The Ising ferromagnet in a field on the stacked Shastry–Sutherland lattice, from its Lee–Yang zeros

The infinite stacked Shastry–Sutherland lattice has sites A, B, C and D in each cell (r₁,r₂,r₃). The bonds are A–A(0,0,1), A–B, A–B(1,0,0), A–C, A–C(0,−1,0), A–D(1,−1,0), B–B(0,0,1), B–C, B–D, B–D(0,−1,0), C–C(0,0,1), C–D, C–D(1,0,0), D–D(0,0,1) and their translates, where a bare letter means cell 0. Relative to all spins up, each bond of unlike spins has weight u = e^(−2βJ) = 3/4, and each down spin z = e^(−2βh) = 1/4. Bound p = lim (ln Z)/N per site.

Bounds, including that on the zeros' angle, are rounded outwards (lower ones down, upper ones up). Gaps come from the printed numbers.

By Lee and Yang all zeros lie at z = e^(iθ), so p is the mean of g(x) = ½ ln(9/16 + (1/4)x) over x = 2 − 2cos θ in [0, 4], and g's derivatives alternate in sign. The cluster expansion p = Σ bₖzᵏ gives cₖ = ⟨cos kθ⟩ = −k bₖ, and then ⟨x⟩ = 2 − 2c₁, ⟨x²⟩ = 6 − 8c₁ + 2c₂, and so on.

A cell has four sites of coordination 7, 14 bonds, four triangles and 14 four-rings. Expanding the density of down spins on Weitz's tree of self-avoiding walks gives:
b₁ = u⁷, so c₁ ≈ −0.1335
b₂ = (7/2)u¹² − 4u¹⁴, so c₂ ≈ −0.07919
b₃ = u¹⁵ + 18u¹⁷ − 46u¹⁹ + (82/3)u²¹, so c₃ ≈ −0.05753
b₄ = (1/2)u¹⁸ + 16u²⁰ + 86u²² − (1779/4)u²⁴ + (1151/2)u²⁶ − (467/2)u²⁸, so c₄ ≈ −0.04557
b₅ = 19u²³ + 153u²⁵ + 202u²⁷ − 3740u²⁹ + 8410u³¹ − 7301u³³ + (11286/5)u³⁵, so c₅ ≈ −0.03774
b₆ = u²⁴ + 14u²⁶ + (605/2)u²⁸ + 906u³⁰ − 2290u³² − 25862u³⁴ + (301682/3)u³⁶ − 144418u³⁸ + 94395u⁴⁰ − (70828/3)u⁴², so c₆ ≈ −0.03215

For k = 0, 1, …, the moments mₖ = ⟨xᵏ⟩ begin 1, 18571/8192, then about 6.90949, 23.1693, 81.3449, 293.399. The means of (4 − x)xᵏ begin 14197/8192, then about 2.15838, 4.46867, 11.3323, 31.9801. These means, and the rules and series below, use the unrounded cₖ.

A Gauss, Radau or Lobatto rule replaces the spectrum by a few weighted nodes with the same moments up to order K, fixing none, one or both ends of x's range as nodes. The others are the roots of a polynomial that is orthogonal under the weight which vanishes at those ends. The rule integrates a Hermite interpolant of g, whose remainder has one sign, so rules with a node at 0 give lower bounds and the others upper bounds.
K = 1: Lobatto gives 0.4333 g(0) + 0.5667 g(4) ≈ −0.125 + 0.126, so p ≥ 0.001.
   Gauss gives g(2.267), so p ≤ 0.061.
K = 2: Radau gives 0.25622 g(0) + 0.74378 g(3.0479) ≈ −0.073710 + 0.104507, so p ≥ 0.0307.
   Radau gives 0.62915 g(1.2454) + 0.37085 g(4) ≈ −0.0424 + 0.0828, so p ≤ 0.0404.
K = 3: Lobatto gives 0.1726 g(0) + 0.5403 g(2.070) + 0.2871 g(4) ≈ −0.0497 + 0.0208 + 0.0641, so p ≥ 0.0352.
   Gauss, from the roots of x² − 4.23968x + 2.70173, gives 0.4450 g(0.7812) + 0.5550 g(3.458) ≈ −0.0617 + 0.0987, so p ≤ 0.0370.
K = 4: Radau, from the roots of x² − 5.0843x + 5.2761, gives 0.125018 g(0) + 0.417926 g(1.4529) + 0.457056 g(3.6314) ≈ −0.03597 − 0.01613 + 0.08810, so p ≥ 0.03600.
   Radau, from the roots of x² − 3.238816x + 1.455215, gives 0.33703 g(0.53901) + 0.435766 g(2.6998) + 0.227205 g(4) ≈ −0.060768 + 0.046421 + 0.050699, so p ≤ 0.03636.

Gaps are relative to the last row's midpoint, p ≈ 0.0362.
K | p ≥ | p ≤ | gap/p
5 | 0.036159 | 0.036231 | 0.20%
6 | 0.036190 | 0.036206 | 0.044%
7 | 0.0361969 | 0.0362003 | 0.0094%
These rules and 7 exact moments took 2 s. The cluster expansion begins with about 0.03337 + 0.002475 + 0.0002996 + 4.450×10⁻⁵ ≈ 0.03619. Over a range of z, until the bounds grow wide, K = 7 gives:
z | p ≥ | p ≤
1/10 | 0.013764 | 0.013765
1/4 | 0.036196 | 0.036201
1/2 | 0.07968 | 0.08043
3/4 | 0.127 | 0.143

The magnetization is M = ⟨(15/16)/(9/16 + (1/4)x)⟩. That function's derivatives have the opposite signs, so the K = 7 rules swap sides and give 0.921088 ≤ M ≤ 0.921141. The lowest node of the upper rule for p, x = 0.247, proves that zeros come within 0.503 radians of z = 1.